Slowest relaxation of a stirred mixture of 3 species

N particles react by
2A ⇌ A + B, k = 3 forward, 2 back
2A ⇌ B + C, k = 3 forward, 4 back
A + B ⇌ A + C, k = 1 forward, 3 back
at rates k·nn′/N, or k·n(n − 1)/N for like reactants. Bound the master equation's least nonzero decay rate Δ, over all compositions, as N → ∞.

All bounds are rounded outwards (lower ones down, upper ones up). The percentage width comes from the printed bounds.

Write dp/dt = −Hp/N. Detailed balance holds at A:B:C = 2:3:1, so H is similar to a sum of positive terms hᵢⱼ, one for each pair of particles. Two particles: H = [[12,−2,0,−4], [−6,3,−3,0], [0,−1,3,0], [−6,0,0,4]] on AA,AB,AC,BC; and H = 0 on any other pair. So a pair term has norm at most 15.159.

Upper bounds. The fractions obey a′ = −9a² + 2ab + 8bc, b′ = 6a² − 3ab + 3ac − 4bc, c′ = 3a² + ab − 3ac − 4bc. Near an equilibrium, linear observables are eigenfunctions up to an error of order 1/√N, so each nonzero eigenvalue x of the linearized dynamics is at least Δ. Among the species present, its matrix is minus the Jacobian. For absent species it is instead minus the rate matrix of one such particle in that background, which counts as lost when a reaction leaves two of them. For example, by composition A:B:C,
0:1:0 has [[3,0,0], [0,0,0], [0,0,4]], x(x − 3)(x − 4) = 0, so Δ ≤ 3.
0:0:1 has [[3,0,0], [0,4,0], [0,0,0]], x(x − 3)(x − 4) = 0, so Δ ≤ 3.
2:3:1 has [[15,−6,−12], [−9,5,3], [−6,1,9]]/3, x(3x² − 29x + 42) = 0, so Δ ≤ (29 − √337)/6 ≤ 1.7738.

Lower bounds. H² sums products of pair terms that coincide (≥ 0), share one particle (T) or are disjoint (R ≥ 0). If T + tR ≥ κH for n particles and some fixed t, averaging over the n-subsets of N particles gives T + tR(n − 3)/(N − 3) ≥ κH(N − 2)/(n − 2). For large N the left side is at most H², so Δ ≥ κ/(n − 2). For n = 3, κ is the least generalized eigenvalue away from the zero mode. On the class of connected states on which H acts:
AAA,AAB,AAC,ABB,ABC,ACC,BBC,BCC: H = [[36,−4,0,0,−4,0,0,0], [−18,18,−6,−4,0,0,−8,0], [0,−2,18,0,−2,0,0,−8], [0,−6,0,6,−3,0,0,0], [−18,0,−6,−2,10,−6,0,0], [0,0,0,0,−1,6,0,0], [0,−6,0,0,0,0,8,0], [0,0,−6,0,0,0,0,8]], T = [[900,−156,36,24,−120,24,32,0], [−702,252,−180,−36,66,0,−80,48], [54,−60,192,12,−26,0,16,−80], [162,−54,54,18,−30,18,0,0], [−540,66,−78,−20,120,−60,0,0], [18,0,0,2,−10,18,0,0], [108,−60,36,0,0,0,32,0], [0,12,−60,0,0,0,0,32]], 5κ⁷ − 263κ⁶ + 4540κ⁵ − 32550κ⁴ + 90232κ³ − 3788κ² − 378672κ + 448512 = 0, κ = −1.892
That proves nothing.

Lower bounds on Δ as n grows. Knabe's version uses only the n-particle gap ε and the pair term's norm, and the other columns are κ/(n − 2):
n | largest matrix | gap ε of H ≥ | Knabe (ε − 15.159)/(n − 2) | t = 0 | t = 1 | t = 100 | seconds
3 | 8 | 4.35 | none | fails (≈ −1.9) | fails (≈ −1.9) | fails (≈ −1.9) | 0.01
4 | 13 | 5.735 | none | fails (≈ −0.67) | fails (≈ −0.58) | fails (≈ −0.22) | 0.01
5 | 19 | 7.141 | none | fails (≈ −0.26) | fails (≈ −0.10) | 0.547 | 0.02
7 | 34 | 9.88 | none | 0.0558 | 0.370 | 1.30 | 0.02
10 | 64 | 14.3 | none | 0.227 | 0.776 | 1.681 | 0.03
15 | 134 | 23.02 | 0.604 | 0.329 | 1.20 | 1.760 | 0.08
25 | 349 | 41.24 | 1.13 | 0.394 | 1.52 | 1.7679 | 0.6

So 1.7679 ≤ Δ ≤ 1.7738, a width of 0.33% of the upper bound. A worst state (uncertified) at n = 25, t = 100 has mean composition 32:50:18%, against 33:50:17% for the best equilibrium above.